The π population of C1 in the indole radical cation from energy bounds alone

The indole radical cation, C₈H₇N⁺, has the SMILES c1ccc2[nH]ccc2c1 when neutral, whose order numbers its heavy atoms. It is held planar, with these (y, z) in Å: C1 (−0.73, −2.10), C2 (0.67, −2.10), C3 (1.41, −0.88), C4 (0.69, 0.29), N5 (1.13, 1.63), C6 (0.07, 2.45), C7 (−1.12, 1.67), C8 (−0.73, 0.32), C9 (−1.45, −0.90). Hydrogens lie on the outer bisectors, with C–H = 1.09 Å and N–H = 1.01 Å. Ĥ is the Coulomb Hamiltonian of 7 of its 9 valence π electrons (54 electrons in all are frozen) in 7 orbitals: π₂² π₃² π₄² π₅¹ of Hartree–Fock (ROHF) in 6-31G, and the lowest 3 of the 4 virtual π combinations closest to the STO-3G space. Its rounded integrals define a finite-basis problem, not the continuum one. Energies are in mEh, with totals counted from E(ROHF) = −361.086 Eh. The spin-averaged Fock levels are π₂ −646 (19% on N5), π₃ −554, π₄ −499 (32% on C1), π₅ −354 (34% on C7), π₆ 10 (26% on C6), π₇ 78 (31% each on C1 and C4) and π₈ 127 (28% on C7). Percentages are uncertified weights of orbitals on atoms and, below, of vectors in excitations i → a of the ROHF determinant (only the largest are listed).

ψ is the lowest of 784 ²A″ states (in Cs), and A is the π population of C1, the number of electrons in its atomic orbital. Operators are projected on these states. Atomic orbitals are the valence STO-3G functions, projected on all valence π orbitals, inactive ones included, and Löwdin-orthogonalized. Enclose ⟨A⟩ in ψ from the concavity of the lowest energy of Ĥ + λA, using a sharp floor under the second level and these trial states, found anew at each λ in fixed orbitals: configuration interaction with at most a given number of unpaired electrons, the seniority. Bounds are rounded outwards. Widths are taken from the printed bounds; other table entries, intermediate steps and diagnostics use unrounded values.

As exceptions, the worked example's bounds on ⟨A⟩, its δ and each λ* come from the printed numbers. The Ritz bound U is rounded up, and Temple's L down.

Shell by shell, ROHF gives 0.0121 (frozen electrons) + 2×0.1692 (π₂) + 2×0.0094 (π₃) + 2×0.3241 (π₄) + 0.0005 (π₅) ≈ 1.018. A's spectrum lies between A₋ = 0.01 and A₊ = 1.68. With ψ as a trial state, the lowest ²A″ level of Ĥ + λ(A − 1.02) obeys E₀(λ) ≤ E₀(0) + λ(⟨A⟩ − 1.02). So ⟨A⟩ is enclosed by a Ritz bound U ≥ E₀(0) and Temple's L = E − σ²/(β − E) ≤ E₀(±λ), where E and σ are a trial state's mean energy and spread. β is the second level (at λ = 0, 83% π₄ → π₅) rounded down, and is proved by an untimed Cholesky factorization after lifting the lowest state. λ is in mEh.

Seniority 5 (770 functions) has U = −51.21. At λ = 50, L = −53.824 − 8.2569²/(−15 + 53.824) ≈ −55.6, so ⟨A⟩ ≥ 1.02 + (−55.58 + 51.21)/50 ≈ 0.93. At λ = −50, L = −51.794 − 7.7984²/(8 + 51.794) ≈ −52.82, so ⟨A⟩ ≤ 1.02 + (−51.21 + 52.82)/50 ≈ 1.06.
λ | E | σ | β | L | ⟨A⟩
−200 | −71.45 | 9.26 | 13 | −72.47 | ≤ 1.13
−100 | −55.45 | 8.07 | 14 | −56.40 | ≤ 1.08
−50 | −51.79 | 7.80 | 8 | −52.82 | ≤ 1.06
−20 | −51.07 | 7.78 | 3 | −52.19 | ≤ 1.07
0 | −51.21 | 7.84 | −2 | −52.47 | –
20 | −51.87 | 7.96 | −7 | −53.29 | ≥ 0.91
50 | −53.82 | 8.26 | −15 | −55.58 | ≥ 0.93
100 | −59.74 | 9.11 | −32 | −62.73 | ≥ 0.90
200 | −82.93 | 14.3 | −74 | −105.80 | ≥ 0.74

Summed over excited states, the uncertified curvature −E₀″(0) is χ = 2×0.147²/347 (26% π₄² → π₅ π₆) + 2×0.267²/417 (24% π₄ → π₇) + 2×0.180²/450 (13% π₄ → π₇) + 2×0.161²/497 (24% π₂ → π₇) + … ≈ 0.00128. If the uncertainty δ = U − L(0) = 1.26 and χ stayed constant, ±λ would give a width of 2δ/λ + χλ, which is least, 0.11, at λ* = √(2.52/0.00128) ≈ 44. Of the actual 0.13, rounding aside, about 54% comes from curvature, 45% from the errors of L and the rest from the error of U.

For each trial space, trying round λ in a range set by λ*, the excitation gap and A's spread, and with the width in units of 0.0182, the distance from ROHF's 1.0182 to the uncertified true 1.0000:
trial | dimension | ms each | δ | λ* | best λ tried | lower | upper | width
ROHF | 1 | <0.1 | no bound, as E > β | – | – | – | – | –
seniority 1 | 140 | 0.9 | 1400 | 1500 | 20, −200 | A₋ | A₊ | 92
seniority 3 | 560 | 15 | 200 | 560 | 100, −200 | A₋ | 1.7 | 93
seniority 5 | 770 | 44 | 1.3 | 44 | ±50 | 0.93 | 1.06 | 7.1

Of the uncertified shift, −0.0182, changes of occupation (chiefly π₃ −0.055, π₄ −0.055, π₆ +0.048, π₇ +0.048 and π₈ +0.028) supply −0.0065. The other −0.0117 is off-diagonal, A_pq times the density matrix, with its largest terms from π₄–π₇ (2×0.315×(−0.00794) ≈ −0.0050), π₂–π₇ (2×0.227×(−0.00816) ≈ −0.0037) and π₄–π₈ (2×0.0657×(−0.0210) ≈ −0.0028).